Weighted cluster bounds for the periodic Anderson model on the chain at n = 4/3

Spin-½ electrons move on an infinite one-dimensional lattice. Each site i also has a second orbital, labelled i′. The bonds are j–(j+1). Each site has two bonds.

  H = −Σ_bonds t T_ij + Σ_sites [U₂ d_i′ + ε′ n_i′ − v T_ii′],

with T_ij = Σ_σ (c†_iσ c_jσ + h.c.), n_i = n_i↑ + n_i↓ and d_i = n_i↑ n_i↓. Here t = 1, U₂ = 8, ε′ = −4 and v = 0.5. There are n = 4/3 electrons per site, and e is the ground-state energy per site. How well do clusters of 2 to 4 sites, and stars, bound e from below?

Bounds are rounded outwards (lower ones down, upper ones up), and levels are rounded down unless marked “about”. Unless stated otherwise, gaps and percentages come from the printed numbers.

Single bonds. Sharing each site's terms equally among its bonds writes H as a sum of two-site operators h.
  1 per cell: h = −T_12 − 0.25(T_11′ + T_22′) + 4(d_1′ + d_2′) − 2(n_1′ + n_2′). With N = 0 to 8 electrons the lowest levels are 0, −1.5 − 0.25√5 ≥ −2.0591, −4.0820, −5.1363, −6.0434, −5.1363, −4.0820, −1.5 − 0.25√5 ≥ −2.0591 and 0.
A bond holds N = 8/3 on average, and the cheapest mixture has N = 2 and 3, with weights 1/3 and 2/3, so e ≥ 1/3 × (−4.082) + 2/3 × (−5.1363) ≥ −4.7849.

Stars. Give each site its own terms, with μ = −1.2, and half of each of its bonds. Its neighbours then enter through a single orbital 2, with hopping ½√(Σt²).
  Σt² = 2 × 1², so h = −√0.5 T_12 − 0.5 T_11′ + 8 d_1′ − 2.8 n_1′ + 1.2 n_1, with lowest levels 0, −2.8643, −3.2256, −3.5109, −2.1338, −0.4631 and 4.8 for N = 0 to 6.
So e ≥ −3.5109 − 1.2 × 4/3 = −5.1109.

Upper bounds come from trial states. Uncorrelated sites, filled at random so as to minimize just the on-site terms, have energy about −4.1197. A Hartree–Fock state (local spins up to 0.49 per orbital, a net spin of 0.48 per site) gives e ≤ −4.6967. Matrix-product states of bond dimension 16, 40 and 100 give e ≤ −4.6964, −4.7009 and −4.7011. A gap is the distance from a lower bound to −4.7011, relative to the energy −4.1197 + 4.7011 = 0.5814 gained over the uncorrelated sites.

Anderson's clusters. Averaging a ground state over the lattice's symmetries keeps its energy and gives equivalent terms equal means. So if a cluster operator h has the same total coefficient, for each type of term, as one cell of H − μ Σ (n_i + n_i′), then e − (4/3)μ = ⟨h⟩, which is at least the lowest level λ of h over all sectors of particle number and Sᶻ. Each bound has its own best μ, and a cluster's means refer to a mixture of the lowest states of h with the right density. The table gives the lower bound on e when each total is shared equally, and when the shares are optimized.
row | sites | bonds | largest sector | equal weights | optimized | gap | seconds
(a) | 0 1 2 | 2 | 400 | −4.8159 | −4.7722 | 12% | 0.3
(b) | 0 1 2 3 | 3 | 4900 | −4.8017 | −4.7484 | 8.1% | 9
Optimized, (a) with 3 sites beats every equal-weight row.

Number the sites as listed, from 1. Row (a) has bonds 12 23. In its certificate, at μ = −1.95, h is the sum over rows of the coefficient times the average of the operators.
operators | equal share | mean at equal shares (uncertified) | optimized coefficient, rounded
T_ii′, total −0.5:
  T_11′, T_33′ | 2/3 | 0.33 | −0.3
  T_22′ | 1/3 | 0.59 | −0.2
d_i′, total 8:
  d_1′, d_3′ | 2/3 | 0.002 | 4.62
  d_2′ | 1/3 | 0.01 | 3.38
n_i′, total −2.05:
  n_1′, n_3′ | 2/3 | 0.98 | −1.22
  n_2′ | 1/3 | 0.96 | −0.83
n_i, total 1.95:
  n_1, n_3 | 2/3 | 0.27 | 0.96
  n_2 | 1/3 | 0.55 | 0.99
The terms that leave no choice add −(T_12 + T_23)/2.
With 0, 1, 2, … electrons the lowest levels are about 0.00, −0.86, −1.50, −2.126, −2.172, −2.136, −1.69, −1.17, 0.24, 1.76, 3.48, 5.22, 7.80. The proved minimum gives e ≥ −2.1722 − 1.95 × 4/3 = −4.7722. Equal weights let ⟨n_2⟩ exceed ⟨n_1⟩ by 0.28, and the optimum brings both to about 0.36.

Reweighting (a) gains 0.0437, or 38% of its gap at equal weights. By the unrounded bounds of separate runs, reweighting only n_i′ with n_i gives 99% of that gain, only T_ii′ gives 10% and only d_i′ gives 3%. Reweighting all but n_i′ with n_i gives 10%, all but T_ii′ gives 99% and all but d_i′ gives 99%.

The gap 0.0711 of (a) splits among the terms of H by the difference of their uncertified means:
term | coefficient per site | mean in the bound | in the best trial state | part of the gap
T_ii′ | −0.5 | 0.4053 | 0.2781 | 0.064
T_ij | −1 | 0.7004 | 0.6365 | 0.064
d_i′ | 8 | 0.0029 | 0.0018 | −0.009
n_i′ | −4 | 0.9731 | 0.9850 | −0.048

Result: −4.7484 ≤ e ≤ −4.7011, a gap of 8.1%. The lower bound comes from row (b), by a separate certificate that is not shown.